Using the spin of an open shell in a 2-RDM bound: 7 electrons in 6 orbitals of C₆⁻ as a trigonal prism with edges of 1.55 Å

C₆⁻, as a trigonal prism (4, 5, 6 above 1, 2, 3) with edges of 1.55 Å. We keep 7 electrons in 6 delocalized ROHF/6-31G orbitals of the doublet, named by their main parts, and freeze the other 30. Filled in the mean field: 1 = s(C2) + s(C3) + [p(C2) + p(C3) − p(C5) − p(C6)], 2 = s(C2) − s(C3), 3 = s(C2) + s(C3) − [p(C2) + p(C3) − p(C5) − p(C6)]. Half filled: 4 = sp(C2) − sp(C3) + sp(C5) − sp(C6). Empty: 5 = σ*(C2–C5) + σ*(C3–C6), 6 = σ*(C2–C5) − σ*(C3–C6).

H = Σ h_pq E_pq + ½ Σ (pq|rs)(E_pq E_rs − δ_qr E_ps), where E_pq = a_p†a_q + b_p†b_q, and a and b annihilate up and down electrons. Our bounds are for this finite model, defined by these rounded integrals, with h_pq = h_qp, (pq|rs) = (qp|rs) = (rs|pq) and all others zero. Repulsion integrals under 15 were replaced by their mean field. All energies are in millihartree.
h11 = −2525, h22 = −2495, h33 = −2366, h44 = −2014, h55 = −1832, h66 = −1707, h13 = 25, h15 = −182, h24 = 35, h26 = −155, h35 = 102, h46 = 147
(11|11) = 397, (11|22) = 377, (11|33) = 346, (11|44) = 341, (11|55) = 396, (11|66) = 406, (22|22) = 388, (22|33) = 364, (22|44) = 332, (22|55) = 374, (22|66) = 384, (33|33) = 424, (33|44) = 338, (33|55) = 355, (33|66) = 363, (44|44) = 341, (44|55) = 356, (44|66) = 367, (55|55) = 423, (55|66) = 436, (66|66) = 453
(12|12) = 123, (13|13) = 47, (14|14) = 35, (15|15) = 61, (16|16) = 47, (23|23) = 42, (24|24) = 47, (25|25) = 38, (26|26) = 40, (34|34) = 86, (35|35) = 42, (36|36) = 32, (45|45) = 24, (46|46) = 53, (56|56) = 164
(11|13) = −22, (11|15) = 30, (11|24) = −23, (11|26) = 35, (22|15) = 49, (22|26) = 41, (22|35) = −17, (22|46) = −33, (33|13) = 32, (33|15) = 35, (33|24) = 30, (33|26) = 18, (33|35) = −44, (33|46) = −49, (44|13) = −15, (44|24) = −15, (55|13) = −35, (55|24) = −35, (55|26) = 21, (66|13) = −39, (66|24) = −39, (66|26) = 22
(12|16) = 29, (12|23) = 20, (12|25) = 42, (12|34) = 84, (12|56) = 122, (13|15) = 25, (13|24) = 44, (13|35) = −26, (13|46) = −29, (14|23) = 30, (14|36) = −17, (14|56) = −37, (15|24) = 18, (15|26) = 45, (15|35) = −29, (15|46) = −42, (16|25) = 39, (16|36) = −23, (16|45) = −23, (23|34) = 33, (23|36) = −22, (24|35) = −26, (24|46) = −29, (25|34) = 16, (25|45) = −15, (25|56) = 26, (26|46) = −26, (34|36) = −18, (34|56) = 91, (35|46) = 42, (36|45) = 25

How cheaply can we narrow the window on the energy E of the lowest doublet, and how much comes from its spin alone? The variational 2-RDM (two-electron reduced density matrix) lower bound, or bootstrap, is a semidefinite program. Its unknowns are the one- and two-body moments (expectation values), and it minimizes ⟨H⟩ under conditions that the true state meets. The moments that it finds, the minimizer, need not be those of any state. They can be taken real, and averaged over spin rotations and the changes of orbitals' signs that leave H unchanged. For an open shell, averaging over rotations makes the program smaller but the bound weaker. We start with the sum rules ⟨N⟩ = 7, ⟨E_pq N⟩ = 7⟨E_pq⟩ and ⟨S²⟩ = ¾, and with ⟨O†O⟩ ≥ 0 for every O that removes two electrons (the P condition), adds two (Q) or moves one (G). Our plan from the start is to take the state with Sz = S in place of the average over rotations. In the first step we compare that with some cheap conditions, and then we set a target for the gap. At each later step we try further conditions, going on to larger ones, up to a limit, if none gains much. We shortlist them by their results, and from that list keep the cheapest that meets the target, or else the cheapest that gains at least three quarters as much as the best.

For orbital 1, say, α1 = a1†a1, β1 = b1†b1, α1′ = 1 − α1, n1 = E11, m1 = 2 − n1, S1 is its spin, and s1 and d1 project on single and double occupation. A configuration lists the number of electrons in each orbital. The upper bound comes from a trial state, here the lowest doublet eigenvector, at −9821.535. Its main configurations, with their weights rounded down, are 222100 98.3%, 112111 0.25%, 211210 0.22%, 022120 0.13%, 221011 0.13%, 122011 0.13%. Numbers are computed in floating point unless they are called proved. Proved bounds are rounded outwards. Unproved energies and gains can be off by 1 in their last digit, as we round them so that they add up. Working uses the printed numbers, an expectation value given without working uses the unrounded moments, and a 0 may be a small number rounded.

Step 1. P, Q and G give −9827.750, which leaves a gap of 6.215. We show a few of the moments, rounded, in units of 10⁻⁴. We mostly pick ones that differ a lot from the trial state's, or that a test below depends on.
moment | meaning | trial state | minimizer
d5 | orbital 5 doubly occupied | 40 | 59
d6 | orbital 6 doubly occupied | 21 | 60
m3n6 | holes in orbital 3 times electrons in orbital 6 | 43 | 182
S1·S6 | spin correlation of orbital 1 and orbital 6 | 5 | 14
S4·S5 | spin correlation of orbital 4 and orbital 5 | −1 | 38
E62 | an electron from orbital 2 to orbital 6 | −4 | 38
E52E43 | electrons from orbital 2 to orbital 5 and from orbital 3 to orbital 4 | −501 | −826
Against the trial state, the minimizer changes the terms of H that move no electrons by +7.38. Among the others, it saves most on moving two electrons from orbitals 2 and 3 to orbitals 4 and 5 (−2.48), then an electron from orbital 2 to orbital 6 (−1.12), then two electrons from orbitals 1 and 2 to orbitals 5 and 6 (−1.09).

In this step we search separately for inequalities that involve the total spin, and reserve up to two numbered tests for them, even if other kinds of test promise more. To find the other numbered tests, we scan thousands of simple inequalities and equations at the minimizer, and pick a few that it breaks, favouring short ones with a large estimated gain. For contrast, we sometimes add one that it meets.

(1) While orbital 6 holds one electron, the other orbitals have spin 0 or 1, to make ½ in all. Then S6·S = ½(S² + S6² − (S − S6)²) is ¾ or −¼. So S6·S ≥ −¼ s6.
⟨S6·S⟩ = ⟨¾ s6 + S1·S6 + S2·S6 + S3·S6 + S4·S6 + S5·S6⟩ = ¾(34) + 14 + (−3) + 12 + (−14) + (−32) = 2.5
⟨¼ s6 + S6·S⟩ = ¼(34) + 2.5 = 11, so it holds. The trial state gives 34.

(2) W = S5·S6 − S1·S6 vanishes unless orbital 6 has an unpaired electron. If only orbital 5 has one too, W ≥ −¾, and if only 1 has, W ≥ −¼. If both have, W is 0 in the quartet and ±½√3 in the doublets. So, rounding down, W ≥ −⅞ s6.
⟨⅞ s6 + S5·S6 − S1·S6⟩ = ⅞(34) + (−32) − 14 = −16.25, which is impossible. The trial state gives 19.7. Mixing in 16.25/35.95 ≈ 45% of the trial state would repair it, so alone it can close at most that much of the gap.

(3) The spin of orbital 4 can couple to orbital 5 only while that holds one electron, and S4·S5 is −¾ in a singlet and ¼ in a triplet. So S4·S5 ≤ ¼ s5.
⟨¼ s5 − S4·S5⟩ = ¼(73) − 38 = −19.75, which is impossible. The trial state gives 20.4. So alone it can close at most 19.75/40.15 ≈ 49% of the gap.

Erdahl's T1 condition is ⟨O†O + OO†⟩ ≥ 0 for any sum O of products of three annihilators. The three-body terms cancel. T2 is like T1, but for products of a creator followed by two annihilators. Braces limit O to some orbitals. Three sets in braces give the orbitals for each of O's three factors. We can ask that a few orbitals have a positive reduced density matrix, with only the electron numbers and spins that the other orbitals can complete. Its higher moments are new unknowns, shared with any other condition on those orbitals.
A condition's cost is its number of Lagrange multipliers: one for an equation or inequality, and r(r + 1)/2 for each spin block with r rows, which makes 2034 for P, Q and G. Its least eigenvalue is that of its matrix at the current minimizer, in the moments' units, with a row for each distinct product of operators. Its gain is the rise in the bound when we add it and solve again. A density matrix has a row for each allowed state. Higher moments are chosen to make the least eigenvalue as large as possible, even where kept conditions share them.
Instead of averaging over rotations, we can take the member |ψ⟩ of the multiplet with Sz = S. Its up and down moments are then separate unknowns, the sum rules say that N↑ − 4, N↓ − 3 and S₊ = Σ a_p†b_p annihilate it, and each block has one change in Sz instead of one spin.
To search for good orbitals for a type of condition, we estimate the gains of many choices, solve with up to three of the most promising, and list the best. Other candidates may just take the orbitals of a numbered test. In all we solve with 11 conditions, and list 8.
condition | cost | least eigenvalue | gain
(3) alone | 1 | – | 0.136
(2) alone | 1 | – | 0.089
density matrix of {1,5,6} | 104 | −0.81 | 0.276
density matrices of {1,5,6}, {3,4,5}, {3,5,6} and {4,5,6} | 416 | −3.2 | 0.714
T2 on {4,5,6} | 423 | −29 | 0.414
density matrix of {3,4,5,6} | 846 | −1.1 | 1.331
T1 on {5,6}{3,4,5,6}{1,2,3,4,6} | 1008 | −34 | 1.969
P, Q and G for Sz = S | 5772 | – | 3.863
Taking Sz = S gains most in this table, but we put a low cap on the others' cost. Adding all of T1 instead would gain 4.218 at a cost of 2695. As planned, we take Sz = S from now on, and the gap falls to 2.352. We set a target of 0.2.

Step 2.
moment | meaning | trial state | minimizer
m1n5 | holes in orbital 1 times electrons in orbital 5 | 115 | 163
n5n6 | electrons in orbital 5 times electrons in orbital 6 | 55 | 126
α3 − β3 | spin density of orbital 3 | 21 | 39
α4 − β4 | spin density of orbital 4 | 9916 | 9877
E52E43 | electrons from orbital 2 to orbital 5 and from orbital 3 to orbital 4 | −501 | −735

The negative eigenvalues of the whole T1 matrix, over spin orbitals, add up to −518 in those units, with most weight on products of the orbitals 236 (9%), 145 (7%), 146 (6%) and 356 (6%). Those of T2 add up to −2600, led by 5†36 (3%), 5†26 (3%), 3†15 (3%) and 5†16 (2%).

(4) In a doublet, the spins of orbitals 2 and 5 are correlated equally along every axis, since 3 S2z S5z − S2·S5 has spin 2, which can't couple ½ to ½.
⟨3 S2z S5z − S2·S5⟩ = ⟨−½ α2′α5 + ½ β2′α5 + ½ α2′β5 + a2†b5†b2a5 − ½ β2′β5⟩ = −½(21) + ½(29) + ½(16) + 3 − ½(51) = −10.5, which is impossible.

(5) This tests the amplitude for moving two electrons from orbitals 2 and 3 to orbitals 4 and 5 with the T1 operators u = b1b4b5, v = b2b4b6 and w = b1b2b3, writing (u,v) for ⟨u†v + vu†⟩.
(u,u) = ⟨β1β4β5 + β1′β4′β5′⟩ = ⟨β1′ − β1′β4 − β1′β5 + β4β5⟩ = 60 − 27 − 47 + 45 = 31
(v,v) = ⟨β2β4β6 + β2′β4′β6′⟩ = ⟨β2′ − β2′β4 − β2′β6 + β4β6⟩ = 81 − 60 − 32 + 22 = 11
(w,w) = ⟨β1β2β3 + β1′β2′β3′⟩ = ⟨1 − β1′ − β2′ − β3′ + β1′β2′ + β1′β3′ + β2′β3′⟩ = 10000 − 60 − 81 − 77 + 18 + 26 + 43 = 9869
(u,v) = ⟨b2†b6†b5b1⟩ = −22
(u,w) = ⟨b4†b5†b3b2⟩ = 562
(v,w) = ⟨−b4†b6†b3b1⟩ = −104
For O = 19u + 14v − w, (O,O) = 361(31) + 196(11) + 9869 + 532(−22) − 38(562) − 28(−104) = −6932, which is impossible. The trial state gives 2995. So alone it can close at most 6932/9927 ≈ 70% of the gap.

Spin-resolved P, Q and G count only the part of O|ψ⟩ whose spin equals its Sz = M ≥ 0. With O′ = [S₊, O] and O″ = [S₊, O′], its squared norm is ⟨O†O⟩ − ⟨O′†O′⟩/(2M + 2) + ⟨O″†O″⟩/(2(2M + 2)(2M + 3)). The quadrupole sum rules say that all two-body operators of spin 2 have zero expectation in a doublet.
We solve with 28 conditions, and list 12. From a long list like this one we also drop some at random, but never the best of all.
condition | cost | least eigenvalue | gain
(5) alone | 1 | – | 0.095
T2 on {1,2} | 116 | 7.6 | 0.000
quadrupole sum rules | 120 | – | 0.302
density matrix of {1,2,4} | 218 | – | 0.048
spin-resolved P | 786 | −10 | 0.058
spin-resolved Q | 786 | −4.1 | 0.076
T1 on {2}{2,5,6}{1,2,3,4,5} | 812 | −13 | 0.222
density matrices of {1,2,4}, {1,3,6}, {2,5,6} and {4,5,6} | 872 | – | 0.136
T2 on {5,6}†{3,4}{2,5,6} | 1488 | −13 | 0.107
T2 on {5,6}†{3,4,5,6}{3,4,5,6} | 2136 | −9.8 | 0.057
T1 on {1,2,3,5,6} | 2660 | −15 | 0.447
spin-resolved G | 3294 | −13 | 0.382
We keep T1 on {1,2,3,5,6}, and the gap falls to 1.905.

Step 3.
moment | meaning | trial state | minimizer
m1n5 | holes in orbital 1 times electrons in orbital 5 | 115 | 155
n5n6 | electrons in orbital 5 times electrons in orbital 6 | 55 | 118
α3 − β3 | spin density of orbital 3 | 21 | 37
α4 − β4 | spin density of orbital 4 | 9916 | 9884
E52E43 | electrons from orbital 2 to orbital 5 and from orbital 3 to orbital 4 | −501 | −685

The negative eigenvalues of T1 add up to −350, led by 236 (8%), 146 (8%), 246 (7%) and 145 (7%). Those of T2 add up to −1728, led by 5†36 (3%), 6†45 (3%), 5†26 (2%) and 5†16 (2%).

(6) This tests the amplitude for moving two electrons from orbitals 2 and 3 to orbitals 4 and 5 with the T1 operators u = b1b4b5, v = b2b4b6, w = b2b3b5 and x = b1b2b3.
(u,u) = ⟨β1β4β5 + β1′β4′β5′⟩ = ⟨β1′ − β1′β4 − β1′β5 + β4β5⟩ = 60 − 18 − 45 + 33 = 30
(v,v) = ⟨β2β4β6 + β2′β4′β6′⟩ = ⟨β2′ − β2′β4 − β2′β6 + β4β6⟩ = 76 − 49 − 26 + 13 = 14
(w,w) = ⟨β2β3β5 + β2′β3′β5′⟩ = ⟨β5 + β2′β3′ − β2′β5 − β3′β5⟩ = 93 + 31 − 45 − 52 = 27
(x,x) = ⟨β1β2β3 + β1′β2′β3′⟩ = ⟨1 − β1′ − β2′ − β3′ + β1′β2′ + β1′β3′ + β2′β3′⟩ = 10000 − 60 − 76 − 75 + 13 + 17 + 31 = 9850
(u,v) = ⟨b2†b6†b5b1⟩ = −19
(u,w) = ⟨b1†b4†b3b2⟩ = −2
(u,x) = ⟨b4†b5†b3b2⟩ = 501
(v,w) = ⟨b4†b6†b5b3⟩ = −14
(v,x) = ⟨−b4†b6†b3b1⟩ = −79
(w,x) = ⟨b5†b1 − b5†b1β2′ − b5†b1β3′⟩ = −42 − 0 − 1 = −43
For O = 20u + 18v + 7w − x, (O,O) = 400(30) + 324(14) + 49(27) + 9850 + 720(−19) + 280(−2) − 40(501) + 252(−14) − 36(−79) − 14(−43) = −6653, which is impossible. The trial state gives 4121.

T2′ extends T2 by letting each of its two squares add its own single annihilators, on any of the same orbitals, to O.
We solve with 15 conditions, and list 11.
condition | cost | least eigenvalue | gain
quadrupole sum rules | 120 | – | 0.199
density matrix of {2,4,6} | 218 | – | 0.008
spin-resolved Q | 786 | −4.3 | 0.080
spin-resolved P | 786 | −6.1 | 0.035
T1 on {1,2}{3,4}{2,5,6} | 1166 | −10 | 0.330
T2 on {1,2,4} | 1422 | −1.2 | 0.001
spin-resolved G | 3294 | −10 | 0.289
T2 on {3,4,6}†{3,5}{2,4,5,6} | 4884 | −6.1 | 0.033
T2′ on {1,3,6}†{1,3,6}{1,4,6} | 5034 | −4.0 | 0.023
all of T1 | 8610 | −19 | 1.575
T2 on {1,3,4,5,6}†{2,4,5,6}{2,4,5,6} | 13140 | −8.3 | 0.150
We keep all of T1, and the gap falls to 0.330.

Step 4. The unit is now 10⁻⁵.
moment | meaning | trial state | minimizer
m1m3 | holes in orbital 1 times holes in orbital 3 | 156 | 249
n5n6 | electrons in orbital 5 times electrons in orbital 6 | 549 | 710
α3 − β3 | spin density of orbital 3 | 207 | 244
α4 − β4 | spin density of orbital 4 | 99163 | 99098
E42E53 | electrons from orbital 2 to orbital 4 and from orbital 3 to orbital 5 | 6358 | 6619
Against the trial state, the minimizer changes the terms of H that move no electrons by +0.49. Among the others, it saves most on moving two electrons from orbitals 2 and 3 to orbitals 4 and 5 (−0.21), then two electrons from orbitals 1 and 2 to orbitals 5 and 6 (−0.19), then two electrons from orbitals 3 and 4 to orbitals 5 and 6 (−0.12).

The whole T1 matrix has hardly any negative part. The negative eigenvalues of T2 add up to −1324, led by 3†15 (4%), 2†15 (3%), 1†23 (3%) and 1†15 (2%).

(7) In a doublet, the spins of orbitals 3 and 5 are correlated equally along every axis, since 3 S3z S5z − S3·S5 has spin 2, which can't couple ½ to ½.
⟨3 S3z S5z − S3·S5⟩ = ⟨−½ α3′α5 + ½ β3′α5 + ½ α3′β5 + a3†b5†b3a5 − ½ β3′β5⟩ = −½(238) + ½(222) + ½(145) + 132 − ½(406) = −6.5, which is impossible.

We solve with 12 conditions, and list 11.
condition | cost | least eigenvalue | gain
quadrupole sum rules | 120 | – | 0.033
density matrix of {1,2,3} | 218 | – | 0.000
spin-resolved Q | 786 | −7.9 | 0.005
spin-resolved P | 786 | −1.3 | 0.001
density matrices of {1,2,3}, {1,2,4}, {1,2,5} and {1,2,6} | 872 | – | 0.000
T1 on {1,2}{3,4}{2,5,6} | 1166 | 1.8 | 0.000
spin-resolved G | 3294 | −7.9 | 0.028
T2 on {1,2,3,4} | 8432 | 6.4 | 0.000
T2 on {1,2,3,4,5} | 33350 | −11 | 0.007
T2 on {1,2,3,4,6}†{1,2,3,5,6}{1,2,3,5,6} | 33350 | −8.9 | 0.013
all of T2 | 102132 | −55 | 0.317
The last addition has cut the gain of T1 on {1,2}{3,4}{2,5,6} from 0.330 to 0.000. We keep all of T2, and the gap falls to 0.013.

That meets the target. All three spin-resolved conditions and the quadrupole sum rules, in place of our additions, would leave 1.702. Leaving out each addition in turn would lose 0.000, 0.001 and 0.317. So all of T1, the costliest that the target can spare, could now be dropped, which would save 8610 and leave a gap of 0.014. For comparison, P, Q and G for Sz = S would leave 0.330 with all of T1 at a cost of 8610, or 0.014 with all of T2′ at a cost of 109632.

For the conditions that we kept, the Lagrange multipliers write H as a constant plus terms with nonnegative expectation values (a sum-of-squares certificate, too long to print). Rounding them and the trial state, checking in exact arithmetic and rounding the result outwards proves −9821.549 ≤ E ≤ −9821.535.
Evaluating the certificate in the trial state shows where the remaining gap is, rounded so as to add up: 0.001 in Q, 0.001 in all of T1 and 0.011 in all of T2. The other conditions have under 0.001 each.